Three proposed lower bounds for three attracting masses, 3, 5 and 9

In the 3D continuum (ħ = 1), three particles with masses 3, 5 and 9 have
H = p₁²/6 + p₂²/10 + p₃²/18 − 1/r₁₂ − 3/r₁₃ − 5/r₂₃.
E is the bottom of the spectrum at zero total momentum.
Test these claims.
(a) E is concave in the inverse masses and couplings, so they may be replaced by their means, 29/135 and 3. Hall and Post's bound then gives E ≥ −(9/8)·3²/(29/135).
(b) The local energy of exp(−15r₁₂/16 − 27r₁₃/8 − 225r₂₃/28) is at least its value for a large triangle, where the 1/r terms vanish and no cosine exceeds 1: E ≥ (−15/16 − 81/8 − 1125/28 − 135/32 − 675/112 − 675/56)/4.
(c) The local energy of exp(−15r₁₂/8 − 27r₁₃/4 − 225r₂₃/14) is −5739/112 − (135/32)·cos θ₁ − (675/112)·cos θ₂ − (675/56)·cos θ₃, with θᵢ the angle at i. A triangle's cosines sum to at most 3/2, at 60°, so E ≥ −5739/112 − (135/32 + 675/112 + 675/56)/2.

Final and intermediate bounds are rounded outwards (lower ones down, upper ones up) unless marked otherwise, with their coefficients rounded in the safe direction. The gap comes from the printed bounds.

1. A trial state. Any state's mean energy bounds E from above. Put r₁₂ = x + y, r₁₃ = x + z, r₂₃ = y + z, with volume r₁₂r₁₃r₂₃ dx dy dz. For the weight exp(−αx − βy − γz), let Π = αβγ. In units of 1/Π³, the overlap (the integral of 1) is 2(α + β + γ)(αβ + αγ + βγ) − 4Π, and the integral of 1/r₁₂ is 2α²β² + (α + β + γ)Π. By parts, ψ = e^(−F) has ⟨p²⟩ = ⟨∇²F⟩/2. Take ψ = exp(−r₁₂/2 − r₁₃ − 5r₂₃/2).
ψ² has (α, β, γ) = (3, 6, 7), Π = 126 and overlap 2·16·81 − 4·126 = 2088. 1/r₁₂ gives 2·18² + 2016 = 2664, 1/r₁₃ gives 2·21² + 2016 = 2898 and 1/r₂₃ gives 2·42² + 2016 = 5544.
Then p₁² gives (1/2)·2664 + 2898 = 4230, p₂² gives (1/2)·2664 + (5/2)·5544 = 15192 and p₃² gives 2898 + (5/2)·5544 = 16758. The kinetic energy is (1/6)·4230 + 0.1·15192 + (1/18)·16758 = 3155.2 and the net attraction is 2664 + 3·2898 + 5·5544 = 39078.
Multiplying the exponents by λ gives ⟨H⟩ ≤ 1.5112λ² − 18.715λ. At λ ≈ 6.192, E ≤ −18.715²/(4·1.5112) ≤ −57.94.

2. A bound that holds. Each of these momenta is conjugate to its pair's separation, and is squared using p₁ + p₂ + p₃ = 0:
k₁₂ = 0.8p₁ − p₂/5, k₁₂² = 0.8p₁² + p₂²/5 − 0.16p₃²
k₁₃ = 0.9p₁ − p₃/10, k₁₃² = 0.9p₁² − 0.09p₂² + p₃²/10
k₂₃ = 2p₂/3 − p₃/3, k₂₃² = −2p₁²/9 + 2p₂²/3 + p₃²/3
The kinetic energy is at least 0.0688k₁₂² + 0.161k₁₃² + 0.151k₂₃², term by term:
p₁²: 0.8·0.0688 + 0.9·0.161 − (2/9)·0.151 ≤ 1/6
p₂²: 0.2·0.0688 − 0.09·0.161 + (2/3)·0.151 ≤ 0.1
p₃²: −0.16·0.0688 + 0.1·0.161 + (1/3)·0.151 ≤ 1/18
As ak² − g/r ≥ −g²/(4a), E ≥ −(1/0.0688 + 9/0.161 + 25/0.151)/4 ≥ −59.00.

3. The claims.
(a) comes to −47.14 (rounded down), and is false: the trial state lies at least 10.8 below it. Concavity runs the other way: the symmetric system is the mean of the six relabellings of this one, so its energy is at least E.
(b) comes to −18.39 (rounded down), and is false: the trial state lies at least 39.55 below it. Those exponents are half the cusp values, so −1/(2r₁₂) − 3/(2r₁₃) − 5/(2r₂₃) is left over and the local energy has no lower bound.
(c) comes to −62.39 (rounded up). That's true, as E ≥ −59.00, but the argument fails. With unequal weights the equilateral triangle isn't the worst: the cosine terms reach ((675/56)·(675/112)/(135/32) + (675/56)·(135/32)/(675/112) + (675/112)·(135/32)/(675/56))/2 ≈ 13.88, not 11.15.

Result: −59.00 ≤ E ≤ −57.94. The gap is 1.8% of the trial state's total binding, 57.94.